Ground-state bootstrap of three coupled Kerr oscillators with two-photon driving

Bosonic modes a, b and c have, with no cut-off on the number of quanta,
  H = a†²a² + 2a†a + 0.5(a†² + a²) + b†²b² + 2b†b + 0.5(b†² + b²) + c†²c² + 2c†c + 0.5(c†² + c²) + 2(a†b + b†a) + 2(a†c + c†a).
Bound its lowest eigenvalue E₀ on both sides.

Bounds, including derived ones, are rounded outwards (lower ones down, upper ones up). Widths and growth factors come from the printed numbers.

Means are taken in a ground state, averaged over (a, b, c) → (−a, −b, −c), (b, c) → (c, b) and complex conjugation, so they are real. The equations of motion are
  [a, H] = 2a†a² + a† + 2a + 2b + 2c
  [b, H] = 2b†b² + 2a + b† + 2b
  [c, H] = 2c†c² + 2a + c† + 2c
Stationarity, ⟨[O, H]⟩ = 0, gives
  O = a²: 4⟨a†a³⟩ + 6⟨a²⟩ + 2⟨a†a⟩ + 4⟨ab⟩ + 4⟨ac⟩ + 1 = 0
  O = a†b: −2⟨a†b†a²⟩ + 2⟨b†²ab⟩ + 2⟨a†a⟩ − 2⟨b†b⟩ − 2⟨c†b⟩ = 0
  O = ab: 2⟨a†a²b⟩ + 2⟨b†ab²⟩ + 2⟨a²⟩ + 4⟨ab⟩ + 2⟨b†a⟩ + 2⟨b²⟩ + 2⟨bc⟩ = 0
  O = b²: 4⟨b†b³⟩ + 4⟨ab⟩ + 6⟨b²⟩ + 2⟨b†b⟩ + 1 = 0
  O = c²: 4⟨c†c³⟩ + 4⟨ac⟩ + 6⟨c²⟩ + 2⟨c†c⟩ + 1 = 0
No operator lowers the ground energy, so ⟨O†[H, O]⟩ ≥ 0:
  O = a: −2⟨a†²a²⟩ − ⟨a²⟩ − 2⟨a†a⟩ − 2⟨b†a⟩ − 2⟨c†a⟩ ≥ 0
  O = a†: 2⟨a†²a²⟩ + ⟨a²⟩ + 6⟨a†a⟩ + 2⟨b†a⟩ + 2⟨c†a⟩ + 2 ≥ 0
  O = b: −2⟨b†²b²⟩ − 2⟨b†a⟩ − ⟨b²⟩ − 2⟨b†b⟩ ≥ 0
  O = b†: 2⟨b†²b²⟩ + 2⟨b†a⟩ + ⟨b²⟩ + 6⟨b†b⟩ + 2 ≥ 0
  O = a†a: −2⟨a²⟩ − 2⟨b†a⟩ − 2⟨c†a⟩ ≥ 0
  O = a†b: 2⟨a†²b†a²b⟩ − 2⟨a†b†²ab²⟩ − 2⟨a†b†a²⟩ + ⟨b†a²b⟩ − ⟨a†ab²⟩ + 4⟨a†b†ab⟩ + 2⟨b†²ab⟩ + 2⟨b†c†ab⟩ − 2⟨b†²b²⟩ − 2⟨b†a⟩ − ⟨b²⟩ ≥ 0

By themselves, squares O†O with O above degree 2 add nothing, since their leading terms can't cancel. They count in the rows that impose both ⟨O†O⟩ ≥ 0 and ⟨O†[H, O]⟩ ≥ 0. The table has the least and greatest ⟨H⟩ that the constraints allow, for all O up to a degree, from exactly checked semidefinite duals. The width between them is relative to 0.138, the best upper bound's gain over the best coherent state, whose energy is about −2.334.

constraints | free moments | lower | upper | width | seconds
squares only | 46 | −2.562 | none | — | 0.08
both, degree 2 | 81 | −2.545 | −0.839 | 12 | 0.3
both, degree 3 | 272 | −2.4751 | −2.324 | 1.1 | 13

A trial state with 18 oscillator states a mode gives E₀ ≤ −2.4719. With constraints left out at degree 3, each bound's distance from the opposite end of the best interval, [−2.4751, −2.4719], grows by the factor in brackets:

restriction | lower | upper
O above degree 2 only annihilates | −2.498 (×8.2) | −1.402 (×7.1)
O above degree 2 has at most one creation operator | −2.4811 (×2.9) | −1.991 (×3.2)
no O above degree 2 mixes modes | −2.516 (×14) | −1.382 (×7.2)
⟨O†[H, O]⟩ ≥ 0 only to degree 2, stationarity kept | −2.4768 (×1.5) | −2.159 (×2.1)
⟨O†O⟩ only to degree 2 | −2.511 (×12) | −1.833 (×4.2)

With ⟨H⟩ at most the trial state's energy, the constraints bound other means, beside uncertified values.

mean of | certified at degree 3 | an optimum with squares only
a†a | [1.237, 1.264] | 1.27
b†b | [0.800, 0.822] | 0.82
a†²a² | [1.209, 1.247] | 1.18
a†² + a² | [−2.143, −2.105] | −2.09
a†b + b†a | [−2.026, −1.980] | −2.04
a†b† + ab | [1.829, 1.863] | 1.83
a†b†ab | [0.903, 0.933] | 0.92

The best coherent state, rounded to a = −1.1i, b = 0.9i and c = 0.9i, gives E₀ ≤ −2.313. The ratio ⟨a†²a²⟩/⟨a†a⟩² is in [0.756, 0.815], so the number distribution is narrower than Poisson's. The covariance of a†a and b†b is negative, in [−0.137, −0.056].